Weighted clusters for a compass-type model on the Cairo pentagonal lattice, K = (1, 1)

Spins 1/2 with Pauli matrices σ = (X, Y, Z) sit on the infinite Cairo pentagonal lattice (the dual of the tiling 3².4.3.4). Its 2D cell has six sites (A1, A2, B1 to B4), and B4(1,−1) is B4 shifted by (1,−1) cells. Each cell's ten bonds form two symmetry classes:
class 1, K₁ = 1: x-bonds A1–B3, A1–B4(1,−1), A2–B3, A2–B4; y-bonds A1–B1, A1–B2(1,0), A2–B1(0,1), A2–B2 (making a connected net)
class 2, K₂ = 1: z-bonds B1–B2, B3–B4(1,0) (making dimers)
H = Σ K σᵞᵢσᵞⱼ counts each bond once. Here γ is the bond's own axis. Bound the ground-state energy per site, e.

Bounds are rounded outwards (lower ones down, upper ones up). Gaps and percentages come from the printed numbers.

Let k₁, k₂ be the means of ⟨σᵞσᵞ⟩ over each class. Then e = (4/3)k₁ + (1/3)k₂. A symmetry that permutes the bonds' axes permutes X, Y and Z with them, by a rotation that includes time reversal if the permutation is odd. A site's half of its bonds splits by axis into anticommuting sums, with norms (1, 1) at A1 and (1, 0.5) at B1. Their squares add, so e ≥ −(1/3)√(1² + 1²) − (2/3)√(1² + 0.5²) ≥ −1.2168.

Any state bounds e from above. These repeat a unit along the given cell vectors, perhaps with commuting or disjoint gates on top, so that interval arithmetic can evaluate them on the infinite lattice.
optimized unit | repeated by | e ≤
six unentangled spins | (1,0) (0,1) | −0.9428
six spins with 10 commuting gates exp(−iθSᶻSᶻ), one a bond, in local axes | (1,0) (0,1) | −1 + 10⁻⁶
one 12-site cluster | (1,1) (1,−1) | −1.0064
one 12-site cluster joined by three 4-site gates | (1,1) (1,−1) | −1.0114

For Anderson's cluster bound, spread one cell's total couplings, 8 for k₁ and 2 for k₂, over the matching terms in a cluster, to make an operator W. Averaged over its symmetry copies, ⟨W⟩ = 6e in the ground state, so e ≥ λ/6 for its lowest eigenvalue λ. The weights can be tuned, and other terms added with weights that cancel over equivalent places, since neither changes that average. These are six of 50 clusters tried with tuned weights, each the best trade-off of bound and simplicity in its size range, except III, picked as a weaker contrast:
I, A1 with three of its four neighbours and one further site: A1, B4(1,−1), B1, B2(1,0), B1(1,0)
II, a class-1 bond with four of its five neighbours and one further site: A1, B3, B4(1,0), B1, B2(1,0), B4(1,−1), B2
III, a class-2 bond with its four neighbours and two further sites: B1, B2, A1, A2, A1(−1,0), A2(0,−1), B3, B4(0,−1)
IV, A1 with its four neighbours and four further sites: A1, B4(1,−1), B1, B2(1,0), B3, B1(1,0), A2(1,−1), B3(0,−1), A2(0,−1)
V, a class-1 bond with its five neighbours and four further sites: A1, B3, B4(1,0), B1, B2(1,0), A2, B4(1,−1), B2, A2(1,0), B1(1,0), B3(0,−1)
VI, A1 with its four neighbours and eight further sites: A1, B1, B3, B2(1,0), B4(1,−1), B2, B1(1,0), B3(0,−1), B4(1,0), A2, A2(1,0), A2(0,−1), A2(1,−1)

The table has certified lower bounds on e, with the number of free weights in brackets. The gap is from a row's best bound to the best trial state's energy, relative to that energy's magnitude, 1.0114.
cluster | sites | bonds by class | equal weights | tuned weights | added pair terms | added four-site terms | gap | seconds
I | 5 | 3+1 | −1.1312 | −1.1123 (2) | −1.1123 (12) | none free | 10% | 0.1
II | 7 | 4+2 | −1.0779 | −1.0714 (4) | −1.0714 (42) | not run | 5.9% | 0.1
III | 8 | 8+1 | −1.1255 | −1.0783 (1) | −1.0766 (6) | none free | 6.4% | 0.6
IV | 9 | 8+2 | −1.0688 | −1.0532 (8) | −1.0465 (72) | not run | 3.5% | 3
V | 11 | 8+4 | −1.0598 | −1.0417 (10) | −1.0413 (123) | not run | 3.0% | 10
VI | 13 | 12+4 | −1.0443 | −1.0325 (2) | −1.0325 (18) | not run | 2.1% | 9
On VI, tuned weights close 36% of the gap from −1.0443 and added pair terms none. The 7 sites of II beat the 8 of III by 0.0052.

Number the sites of VI from 1 to 13. Each row's terms share its weight evenly.
for | terms | equal weight | mean in a ground state of that W | tuned weight
k₁ | 1–2, 1–3, 1–4, 1–5 | 8/3 | −0.631 | 5.6
k₁ | 2–12, 3–10, 4–11, 5–13 | 8/3 | −0.679 | 1.2
k₁ | 6–10, 7–13, 8–12, 9–11 | 8/3 | −0.679 | 1.2
k₂ | 2–6, 3–9, 4–7, 5–8 | 2 | −0.481 | 2
Equal weights let k₁ be −0.679 on 6–10 but −0.631 on the equivalent 1–2. Tuning gives these two terms the weights 0.30 and 1.4, and both means become −0.655 in a mixture of the tuned W's lowest states. With these rounded weights, interval Cholesky factorization proves W ≥ −6.1950, so e ≥ −1.0325.

So −1.0325 ≤ e ≤ −1.0114, which is 0.0686 to 0.0897 below the unentangled state's −0.9428. Diagonalizing 12 sites with periods (1,1) (1,−1) gives an uncertified −1.0356, which the lower bound rules out for the infinite lattice.
uncertified mean | optimum of cluster VI | best trial state | difference × coefficient in e
k₁ | −0.6549 | −0.6612 | −0.0084
k₂ | −0.4778 | −0.3896 | 0.0294
The last column adds up to 0.0210, which differs from cluster VI's gap of 0.0211 owing to rounding.

Retuning cluster V, without added terms, at other values of K₂ gives these bounds, beside its uncertified means:
K₂ | e ≥ | k₁ | k₂
0.25 | −0.9501 | −0.70 | −0.17
0.5 | −0.9709 | −0.69 | −0.32
0.75 | −1.0024 | −0.67 | −0.43
1.25 | −1.0866 | −0.64 | −0.57
1.5 | −1.1356 | −0.62 | −0.61
2 | −1.2426 | −0.60 | −0.67
Used as a trial state at another K₂, the original ground state has energy e + ((1/3)k₂)(K₂ − 1), which can't be below that row's bound. Since e ≤ −1.0114, K₂ = 2 gives k₂ ≥ (−1.2426 + 1.0114)/(1/3) ≥ −0.694 and K₂ = 0.25 gives k₂ ≤ (−0.9501 + 1.0114)/(−0.25) ≤ −0.245.